Bosons with three-body repulsion on the square bilayer at fixed chemical potential: moment bootstrap

Each site of the infinite square bilayer (one layer directly above the other) holds any number of bosons, n = b†b. A site has 4 in-plane bonds and 1 interlayer bond.
H = −Σ_in-plane (b_i†b_j + h.c.) − 2 Σ_interlayer (b_i†b_j + h.c.) + 15 Σ n_i(n_i − 1) + 5 Σ n_i(n_i − 1)(n_i − 2) − 30 Σ n_i.
Bound e, the lowest energy per site over all particle numbers.

Bounds and proved ranges are rounded outwards (lower ends down, upper ends up). Gaps come from the rounded bounds.

For a first lower bound, dropping (b_i − b_j)†(b_i − b_j) ≥ 0 from every bond leaves 15n(n − 1) + 5n(n − 1)(n − 2) − 36n on each site. For n = 0, 1, 2, … this convex function starts 0, −36, −42, 12, 156, so e ≥ −42.

Trial states give the upper bounds −33.80 from a mean-field product with ⟨n⟩ = 1.52 and |⟨b⟩| = 0.88; −33.98 from a product of clusters of 4 sites.

The bootstrap works with the moments of a large periodic lattice's ground state, which stays a ground state when averaged over the space group, complex conjugation and the global phase. Let 1 be a neighbour of site 0 across an in-plane bond and 2 be a neighbour across an interlayer bond, and average over the choices. Then
e = −30⟨n⟩ + 15⟨b†²b²⟩ + 5⟨b†³b³⟩ − 4⟨b₀†b₁⟩ − 2⟨b₀†b₂⟩.
Minimizing this under constraints that the ground state obeys gives a lower bound. For any operators O, the matrix ⟨O†O′⟩ is positive (positivity), and ⟨[H, O]⟩ = 0 (stationarity). As no O can lower the energy, the matrix G(O, O′) = ½⟨O†[H, O′] + O′†[H, O]⟩ is positive too (stability). For example,
G(b, b) = 30⟨n⟩ − 30⟨b†²b²⟩ − 15⟨b†³b³⟩ + 4⟨b₀†b₁⟩ + 2⟨b₀†b₂⟩
G(b†, b†) = −30 + 30⟨n⟩ + 75⟨b†²b²⟩ + 15⟨b†³b³⟩ − 4⟨b₀†b₁⟩ − 2⟨b₀†b₂⟩
G(n, n) = 4⟨b₀†b₁⟩ + 2⟨b₀†b₂⟩
G(b², b²) = 30⟨b†²b²⟩ − 90⟨b†³b³⟩ − 30⟨b†⁴b⁴⟩ + 8⟨b₀†²b₀b₁⟩ + 4⟨b₀†²b₀b₂⟩
G(b†b², b†b²) = −120⟨b†³b³⟩ − 105⟨b†⁴b⁴⟩ − 15⟨b†⁵b⁵⟩ + 8⟨b₀†²b₀b₁⟩ + 4⟨b₀†²b₀b₂⟩ + 4⟨b₀†³b₀²b₁⟩ + 2⟨b₀†³b₀²b₂⟩
G(b†², b†²) = −60 + 420⟨n⟩ + 870⟨b†²b²⟩ + 330⟨b†³b³⟩ + 30⟨b†⁴b⁴⟩ − 16⟨b₀†b₁⟩ − 8⟨b₀†b₂⟩ − 8⟨b₀†²b₀b₁⟩ − 4⟨b₀†²b₀b₂⟩
G(b, b†b²) = −60⟨b†³b³⟩ − 15⟨b†⁴b⁴⟩ + 4⟨b₀†²b₀b₁⟩ + 2⟨b₀†²b₀b₂⟩

The first rung is positivity for the operators 1, b₀², b₀³, and b, b† and n on site 0 and its 5 neighbours. Later rungs add stationarity and stability, which grow with the moments in use, and these groups of operators with their adjoints (not counting any that the first rung has):
hops (10 operators): b_i†b_j, n_j on bonds at site 0
far (24 operators): b within two steps
cubics (52 operators): b_i, n_i b_i, n_i b_j, b_i†b_j² on the hops' bonds
pairs (21 operators): b_i², b_i b_j there
quartics (31 operators): b_i†²b_i², b_i†²b_i b_j, n_i n_j there
integers: ⟨O†(n₀ − m)(n₀ − m − 1)O′⟩ is positive, for m = 0…3 and O of degree 2 or less
Each dual certificate is checked in interval arithmetic. Its residual is controlled by a priori bounds ⟨b†ᵏbᵏ⟩ ≤ 2.2, 2.7, 2.1, 0.78, … for k = 1, 2, …, which follow from G(bᵏ, bᵏ) ≥ 0.

Each row keeps the earlier constraints. Where there was a choice, the first column shows the gap that each candidate would leave, and the best was taken. Gaps to −33.98 are relative to the size of the best trial state's hopping energy, which is 4.79.
gap if added | added | moments | largest matrix | e ≥ | gap | seconds (other candidates excluded)
– | first rung | 13 | 7 | −43.36 | 196% | 0.02
– | stationarity and stability | 27 | 7 | −43.36 | 196% | 0.02
hops 76%, far 196%, cubics 68%, pairs 196%, quartics 170%, integers 167% | cubics | 101 | 32 | −37.26 | 68% | 0.04
hops 49%, far 68%, pairs 68%, quartics 49%, integers 41% | integers | 109 | 32 | −35.92 | 41% | 0.1
hops 31%, far 38%, pairs 41%, quartics 31% | quartics | 163 | 38 | −35.46 | 31% | 0.1
hops 24%, far 29%, pairs 29% | hops | 303 | 48 | −35.15 | 24% | 0.3
far 21%, pairs 23% | far | 342 | 48 | −35.00 | 21% | 0.4
– | pairs | 387 | 48 | −34.95 | 20% | 0.5
The last rung has 18 stationarity equations. Its gap is 42% without integers, 30% without stability, 28% without hops, 27% without quartics, 26% without cubics, 23% without far, 21% without pairs and still 20% without stationarity.

Some optimal moments of the first and last rungs follow. They are uncertified, and quantities at an optimum use their unrounded values. Extremizing a moment on the last rung, with the energy held below the best trial state's, proves a range for it. A dash marks a first-rung moment that isn't in e.
moment | first rung | last rung | proved range
⟨n⟩ | 1.70 | 1.55 | 1.27 to 1.82
⟨b†²b²⟩ | 1.19 | 1.11 | 0.58 to 1.66
⟨b₀†b₁⟩ | 1.70 | 0.91 | 0.52 to 1.09
⟨b₀†b₂⟩ | 1.70 | 0.98 | 0.39 to 1.17
⟨n₀n₁⟩ | – | 2.32 | 1.57 to 3.25
⟨b†³b³⟩ | 0.00 | 0.06 | 0.00003 to 0.28
The density is strictly between 1 and 2, which excludes a Mott insulator of integer filling. In all, −34.95 ≤ e ≤ −33.98. Fitted to the last rung's moments, the operator A ≈ b₀ + 1.14n₀b₀ − 0.84 Σ_in-plane b_j − 1.18 Σ_interlayer b_j + 0.37n₀ Σ_in-plane b_j + 0.49n₀ Σ_interlayer b_j − 0.061 Σ_in-plane n_j b_j − 0.17 Σ_interlayer n_j b_j has ⟨A†A⟩ = 0.10 before rounding, against 1.5 for its first term alone, so its square is a nearly tight constraint.

With stationarity, stability, cubics, integers and quartics added, at other chemical potentials:
coefficient of Σ n | e ≥ | trial state's e | ⟨n⟩
−15 | −16.17 | −15.50 | 0.92 to 1.22
−45/2 | −24.82 | −23.67 | 1.00 to 1.57
−75/2 | −48.16 | −46.41 | 1.46 to 2.02
−45 | −62.11 | −60.76 | 1.69 to 2.06